Free energy of the spin-½ XY ferromagnet on the edge-decorated honeycomb lattice at T = 3

The infinite edge-decorated honeycomb lattice has sites A to E in each cell (x,y). The bonds are A–B, A–C, A–E(0,−1), B–D(−1,0), C–D, D–E and their translates, where a bare letter means cell 0. Each site has Pauli matrices X, Y, Z, and H is the sum of −XᵢXⱼ − YᵢYⱼ over bonds. Bound f = −T ln tr e^(−H/T) per site.

Bounds are rounded outwards (lower ones down, upper ones up). Gaps and their scale Δ come from the printed numbers, and Δ is rounded up.

Cover the lattice with copies of a tile of N sites. The product of their Gibbs states gives Nf ≤ −T ln tr e^(−H_tile/T) + ⟨cut bonds⟩ (Gibbs–Bogoliubov). For a lower bound, put bonds related by H's symmetries in one class, and divide each coupling in the tile by the share of its class that the tiles keep. H is then the mean of that tiling's symmetric images, and as f is concave in H, Nf is at least the scaled tile's free energy.

The tile 1 = A, 2 = B, 3 = C, 4 = D, 5 = E has these levels, with Sᶻ = ΣZᵢ/2.
Sᶻ = ±1/2: −2 − 2√3, −2√3, −2, 2 − 2√3, 0 (×2), −2 + 2√3, 2, 2√3, 2 + 2√3
Sᶻ = ±3/2: on ↑↑↑↑↓, ↑↑↑↓↑, ↑↑↓↑↑, ↑↓↑↑↑, ↓↑↑↑↑, [0, −2, 0, 0, 0; −2, 0, −2, 0, 0; 0, −2, 0, 0, −2; 0, 0, 0, 0, −2; 0, 0, −2, −2, 0] gives −2√3, −2, 0, 2, 2√3
Sᶻ = ±5/2: 0
The trace is 2e^(1.82) + 4e^(1.15) + 4e^(2/3) + 2e^(0.49) + 8 + … ≈ 48.9676, and the cut bonds average zero, so f ≤ −2.3346. Scaling 1–2, 1–3, 3–4, 4–5 by 3/2 makes the trace 2e^(2.73) + 4e^(1.73) + 4e^(1) + 2e^(0.73) + 8 + … ≈ 79.64, so f ≥ −2.6266.

These are the bounds from the most compact tiles found, with times that leave out that search.
N | bonds kept | f ≥ | f ≤ | time
5 | 4 of 6 | −2.6266 | −2.3346 | 0.03 s
10 | 9 of 12 | −2.5682 | −2.3643 | 0.2 s

Now order the sites by y, then x, then letter. Give each a shield, a few earlier sites, and let h be its bonds to earlier sites. By strong subadditivity, f is at least the mean over sites of ⟨h⟩ − T[S(site and shield) − S(shield)]. Each term alone is at least −T ln λmax(R), where R is e^(−h/T) traced over the site.
A has the earlier neighbour E(0,−1), and R = 2.231. Its shield then grows by D(−1,0), E(1,−1), E(−1,0), E(2,−1).
B has the earlier neighbours A, D(−1,0), and R has eigenvalues 2.000, 2.478 (×2), 2.957.
C has the earlier neighbour A, and R = 2.231. Its shield then grows by E(1,−1), E(−1,0), E(2,−1), E(−2,0).
D has the earlier neighbour C, and R = 2.231. Its shield then grows by E(1,−1), E(−1,0), E(2,−1), E(−2,0).
E has the earlier neighbour D, and R = 2.231. Its shield then grows by E(−1,0), E(2,−1), E(1,−1), E(−2,0).
So −(3/5) ln(2.231 × 2.957 × 2.231 × 2.231 × 2.231) gives f ≥ −2.58. The Markov entropy decomposition instead minimizes that mean over density matrices that agree wherever their images under H's symmetries overlap, with shields grown to k sites. Its gap to the best tiling's f ≤ −2.3643 is given relative to Δ = 0.391, the most that the best lower bound lets f lie below −T ln 2.
k | unknown averages | f ≥ | gap/Δ | time
1 | 4 | −2.5118 | 38% | 0.2 s
2 | 12 | −2.4698 | 27% | 0.2 s
3 | 51 | −2.4697 | 27% | 0.4 s
4 | 185 | −2.4695 | 27% | 0.8 s
5 | 652 | −2.4695 | 27% | 4 s

These are some uncertified averages in the density matrices that attain those bounds, with a dash where none of them holds the sites.
average | k = 1 | k = 2 | k = 5
⟨XX⟩ on A, B | 0.349 | 0.317 | 0.317
⟨XX⟩ on A, D(−1,0) | 0.566 | 0.099 | 0.094
⟨XX⟩ on E(0,−1), D(−1,0) | – | 0.034 | 0.029
⟨XX⟩ on C, E(1,−1) | – | 0.021 | 0.009
⟨XX⟩ on A, E(1,−1) | – | 0.040 | 0.003
⟨XX⟩ on E, E(−1,0) | – | 0.013 | 0.002

For comparison, the high-temperature series −T ln 2 − (6/5)T⁻¹ + (4/5)T⁻³ is no bound. It is set beside the bounds on f here.
T | k = 4 ≥ | tiles ≤ | series
12 | −8.418 | −8.392 | −8.417
6 | −4.358 | −4.306 | −4.355
3 | −2.470 | −2.364 | −2.450
3/2 | −1.761 | −1.543 | −1.603
3/4 | −1.629 | −1.275 | −0.224